Temple's bound for LiH₄⁶⁺ as a centred tetrahedron

Nucleus 1 (charge 3) is at the origin; nuclei 2–5 (charge 1) are 3 from the origin along (1,1,1), (1,−1,−1), (−1,1,−1) and (−1,−1,1). They are held fixed. An electron in ℝ³, at distances r₁, …, r₅ from them, has H = −½Δ − 3/r₁ − 1/r₂ − 1/r₃ − 1/r₄ − 1/r₅ in atomic units. We enclose its ground energy E from a trial function's mean ⟨H⟩ and variance σ².

Bounds are rounded outwards (lower ones down, upper ones up), and gaps come from the printed numbers. Each basis's ⟨H⟩ and Eckart's numerator are rounded up, and ρ and Eckart's denominator down.

The point group Td makes the sites within {2–5} equivalent. The distances, which the sums use unrounded, are
site | to 1 | to 2 | to 3 | to 4 | to 5 | others' charge/distance, summed | ⟨H⟩ in its 1s orbital
1 | 0 | 3 | 3 | 3 | 3 | 1.33 | −5.83
2 | 3 | 0 | 4.90 | 4.90 | 4.90 | 1.61 | −2.10

The ground state has no node, so the group leaves it unchanged, and all trial functions below are invariant too. If ρ is at most the next level of that symmetry, then ⟨(H−E)(H−ρ)⟩ ≥ 0, so E ≥ ⟨H⟩ − σ²/(ρ − ⟨H⟩) once ⟨H⟩ < ρ. Birman–Schwinger with N Sturmian shells on each of the 5 sites and a bounded tail certifies these floors under the first three such levels:
N | lowest | second | third | time
2 | −9.39 | −4.51 | −4.02 | 10 ms
4 | −7.23 | −2.91 | −2.46 | 9 ms
6 | −6.43 | −2.68 | −2.02 | 10 ms
8 | −6.14 | −2.59 | −1.90 | 20 ms
12 | −5.95 | −2.53 | −1.82 | 60 ms
20 | −5.864 | −2.495 | −1.786 | 0.9 s
So take ρ = −2.5.

As a first trial function u, add up
2e^(−0.8r₁²) + 10e^(−4r₁²) + 8e^(−25r₁²).
With T = −½Δ and V = T − H, normalized u has ⟨T⟩ = 4.67, ⟨V⟩ = 10.45, ‖Tu‖² = 77.6, 2⟨Tu,Vu⟩ = 207.2 and ⟨V²⟩ = 183.4. So ⟨H⟩ is in [−5.78, −5.77] and σ² = ‖Hu‖² − ⟨H⟩² ≈ 77.6 − 207.2 + 183.4 − 33.4, from unrounded integrals, is at most 20.6, which gives E ≥ −5.78 − 20.6/3.27 ≥ −12.1.

Now give each site Gaussians with exponents 0.2×2.5ʲ, j = 0–31 for s, 1–10 for p, 1–6 for d and 2–4 for f, and keep their combinations of that symmetry; the interval integrals take 2.3 s. Temple uses the Ritz vector, and Lehmann's bound is Temple's maximized over the basis, which grows in j or in angular momentum, whichever gives the smaller σ². The split is the percentage of σ² within 0.04 of a site, from 0.04 to 0.4, and beyond 0.4 (uncertified).
basis | size | ⟨H⟩ | σ² ≤ | split | Temple | Lehmann | its gap/(−E)
s, j≤3 | 8 | −5.398 | 20.1 | 38/54/8 | −12.34 | −6.16 | 13%
s, j≤6 | 14 | −5.820 | 15.2 | 87/13/<1 | −10.40 | −6.09 | 4.6%
s, j≤10 | 22 | −5.833 | 3.06 | 99/1/<1 | −6.76 | −6.03 | 3.4%
s, j≤15 | 32 | −5.8333 | 0.320 | 100/<1/<1 | −5.930 | −5.901 | 1.2%
s, j≤20 | 42 | −5.83332 | 0.0329 | 99/<1/1 | −5.8432 | −5.8427 | 0.16%
s, j≤25 | 52 | −5.83332 | 0.00365 | 91/1/8 | −5.8345 | −5.8344 | 0.019%
s, j≤31 | 64 | −5.833328 | 0.000556 | 41/7/52 | −5.83350 | −5.83349 | 0.0028%
sp, j≤31 | 74 | −5.833332 | 0.000541 | 42/8/50 | −5.83350 | −5.83349 | 0.0027%
spd, j≤31 | 80 | −5.833335 | 0.000508 | 44/7/49 | −5.83349 | −5.83348 | 0.0025%
spdf, j≤31 | 89 | −5.833341 | 0.000452 | 49/8/43 | −5.83348 | −5.83347 | 0.0022%
In the last row Temple's bound is 0.000452/3.33 ≈ 0.00014 under ⟨H⟩, and beats the Sturmian floor −5.864.

Raising the top exponent from 186265 to 1.8×10⁷ divides σ² by 9.7 and lifts Temple's bound by 0.087, while the unrounded ⟨H⟩ moves by 6×10⁻⁸. A missing cusp costs variance in proportion to (charge × ψ)² at the site. The best ψ has |ψ| = 2.9 at {1} and |ψ| = 0.00076 at {2–5}, which, counting every site, predicts shares of 100% and <1%; within 0.04 of the sites, the row s, j≤15 has 100% and <1%. In the row s, j≤3, Lehmann's vector cuts Temple's error, measured from −5.833341, 20-fold although only 14% of it is the wanted state; 85% is the last row's second Ritz state, at −2.48.

Leaving out some of the 89 functions moves the two unrounded bounds as follows:
left out | ⟨H⟩ rises by | Lehmann falls by
j>10 | 6.1×10⁻⁵ | 0.13
exponents up to 0.5 | 0.0043 | 0.00088
p | 1.9×10⁻⁶ | 1.5×10⁻⁶
d | 1.5×10⁻⁶ | 2.3×10⁻⁶
f | 6.6×10⁻⁶ | 9.9×10⁻⁶
those on {1} | 3.1 | 4.5
those on {2–5} | 5.9×10⁻⁶ | 5.0×10⁻⁶

With ρ = −4.51 from N = 2, Temple's last gap would be 0.00034 in place of 0.00014. Lehmann's method with two levels under ρ = −1.79 gives E ≥ −5.83345. Its floor for the second level of this symmetry, with the second Ritz value, puts that level in [−2.4847, −2.4836], which is [3.3486, 3.3499] above E. By Eckart's inequality, at most (⟨H⟩ − E)/(ρ − E) ≤ 0.00011/3.33 ≤ 3.4×10⁻⁵ of the last Ritz vector's squared norm lies outside the true state. Altogether −5.83345 ≤ E ≤ −5.833341.